Certifying the spin gap of a C₁₂H₁₂ hydrocarbon with one hexagon in the Hubbard model

The molecule is C₁₂H₁₂, with the SMILES C=CC1=CC=C(C=C)C(=C)C1=C. Its 12 carbons, numbered in that order, have one π orbital each, and the 12 bonds are 1–2–…–8, 9–10, 11–12, 3–11, 6–9 and 9–11. The Hamiltonian is H = −t Σ hᵢⱼ + U Σ nᵢ↑nᵢ↓, where hᵢⱼ = Σσ (c†ᵢσ cⱼσ + h.c.) hops along a bond. Here t = 1 and U = 4, so energies are in units of t.

For 12 π electrons in this finite lattice model, E(S) is the lowest energy with total spin S. Which spin lies lowest, and by how much?

Bounds are rounded outwards (lower ones down, upper ones up). Gaps and percentages come from the rounded numbers.

The Hückel levels are ±2.348, ±1.717, ±1.375, ±1, ±0.771 and ±0.234, so 12 free electrons close a shell below a gap of 0.468. Atom by atom, the frontier orbitals are (0.34, 0.08, −0.32, −0.26, 0.26, 0.32, −0.08, −0.34, −0.10, −0.45, 0.10, 0.45) at −0.234 and (0.34, −0.08, −0.32, 0.26, 0.26, −0.32, −0.08, 0.34, −0.10, 0.45, −0.10, 0.45) at 0.234. Atoms 1, 3, 5, 7, 9 and 12 form one sublattice, against six in the other, so Lieb's theorem gives S = 0, but not the size of the gap. The table has the first four of the seven possible spins.

S | multiplets | free electrons | E(S) ≤ (Lanczos vector)
0 | 226,512 | −14.89 | −6.831
1 | 382,239 | −14.42 | −6.604
2 | 196,625 | −12.88 | −5.925
3 | 44,044 | −10.88 | −5.025

The trial states suggest Δ = E(1) − E(0) ≈ 0.227, but a positive lower bound on Δ needs a lower bound on E(1) above −6.831. We minimize ⟨H⟩ over moments for which ⟨A†B⟩ is a positive semidefinite matrix, and verify the dual solution in interval arithmetic. The sector enters as ⟨A†Z⟩ = 0 for Z = Σnᵢ − 12 and the total Sᶻ − S and S⁺, which annihilate a multiplet's top state. Moments are averaged over particle–hole conjugation and the symmetry (1↔8, 2↔7, 3↔6, 4↔5, 9↔11, 10↔12). Rung 0 draws A and B from 1, cᵢσ, nᵢ, nᵢ↑nᵢ↓, cᵢ↑cᵢ↓ and the spins Sᵢ, and each later rung adds a family, all together with adjoints, spin-rotated images and i ↔ j.

rung | added | moments | seconds | E(0) ≥ | E(1) ≥ | Δ ≥ | Δ ≤
0 | – | 171 and 294 | 0.2 | −14.890 | −14.422 | −7.591 | 8.286
1 | nᵢ↓cᵢ↑ on the 12 atoms | 222 and 396 | 0.3 | −7.887 | −7.568 | −0.737 | 1.283
2 | Sᶻᵢcⱼ↑ + S⁻ᵢcⱼ↓ on the 12 bonds | 405 and 781 | 1.0 | −7.296 | −7.037 | −0.206 | 0.692
3 | Sᶻᵢcₖ↑ + S⁻ᵢcₖ↓ on the 16 pairs i, k two bonds apart | 844 and 1689 | 5.9 | −7.101 | −6.903 | −0.072 | 0.497
4 | nᵢcⱼ↑ on the 12 bonds | 1245 and 2544 | 21 | −7.087 | −6.876 | −0.045 | 0.483
5 | c†ᵢσ cⱼσ′ and cᵢσ cⱼσ′ on the 12 bonds | 1465 and 3006 | 31 | −7.081 | −6.867 | −0.036 | 0.477
6 | c†ⱼ↓cᵢ↑cᵢ↓ on the 12 bonds | 1958 and 4037 | 59 | −7.030 | −6.819 | 0.012 | 0.426

Rung 6 is the first to prove Δ > 0, and the last bracket is 182% as wide as the expected gap. For the other spins, rung 2 without the condition on S⁺ gives E(S) ≥ −6.353 for all S ≥ 2. So the ground state is a singlet, and these bounds put every other spin at least 0.012 higher. The differences of each rung's two lower bounds, 0.319, 0.259, 0.198, 0.211, 0.214 and 0.211 from rung 1 on, are only estimates. At rung 3, a rotation-invariant mixture with only ⟨S²⟩ ≥ 2 has 844 moments and gives E(1) ≥ −7.093, a loss of 0.190. Keeping Sᶻ = 1 but dropping the condition on S⁺ gives −6.904, a loss of 0.001.

Some uncertified moments at rung 6, beside the symmetry-averaged trial states', are:

moment | S = 0, optimum | S = 0, trial | S = 1, optimum | S = 1, trial
⟨Sᶻ₁⟩ | 0.000 | 0.000 | 0.140 | 0.141
⟨Sᶻ₂⟩ | 0.000 | 0.000 | −0.032 | −0.056
⟨Sᶻ₃⟩ | 0.000 | 0.000 | 0.099 | 0.125
⟨Sᶻ₄⟩ | 0.000 | 0.000 | 0.046 | 0.040
⟨Sᶻ₉⟩ | 0.000 | 0.000 | −0.017 | −0.039
⟨Sᶻ₁₀⟩ | 0.000 | 0.000 | 0.265 | 0.288
⟨h₁₂⟩ | 1.250 | 1.305 | 1.194 | 1.239
⟨h₂₃⟩ | 0.764 | 0.690 | 0.805 | 0.761
⟨h₃₄⟩ | 1.032 | 1.070 | 0.880 | 0.812
⟨h₃,₁₁⟩ | 0.798 | 0.739 | 0.859 | 0.892
⟨h₄₅⟩ | 0.981 | 0.922 | 1.107 | 1.160
⟨h₉,₁₀⟩ | 1.105 | 1.146 | 0.939 | 0.945
⟨h₉,₁₁⟩ | 0.732 | 0.710 | 0.807 | 0.740
electrons per orbital at −0.771 | 1.648 | 1.649 | 1.563 | 1.599
electrons per orbital at −0.234 | 1.337 | 1.411 | 1.121 | 1.078
electrons per orbital at 0.234 | 0.663 | 0.589 | 0.879 | 0.922
electrons per orbital at 0.771 | 0.352 | 0.351 | 0.436 | 0.401

For other values of U the first rungs give these lower bounds on Δ.

U | E(0) ≤ | E(1) ≤ | difference | rung 1 | rung 2 | rung 3 | rung 4
1 | −12.154 | −11.792 | 0.362 | 0.187 | 0.278 | 0.303 | 0.317
2 | −9.932 | −9.635 | 0.297 | −0.199 | 0.075 | 0.133 | 0.161
8 | −3.906 | −3.764 | 0.142 | −0.889 | −0.318 | −0.113 | −0.098
16 | −2.034 | −1.959 | 0.075 | −0.613 | −0.215 | −0.052 | −0.047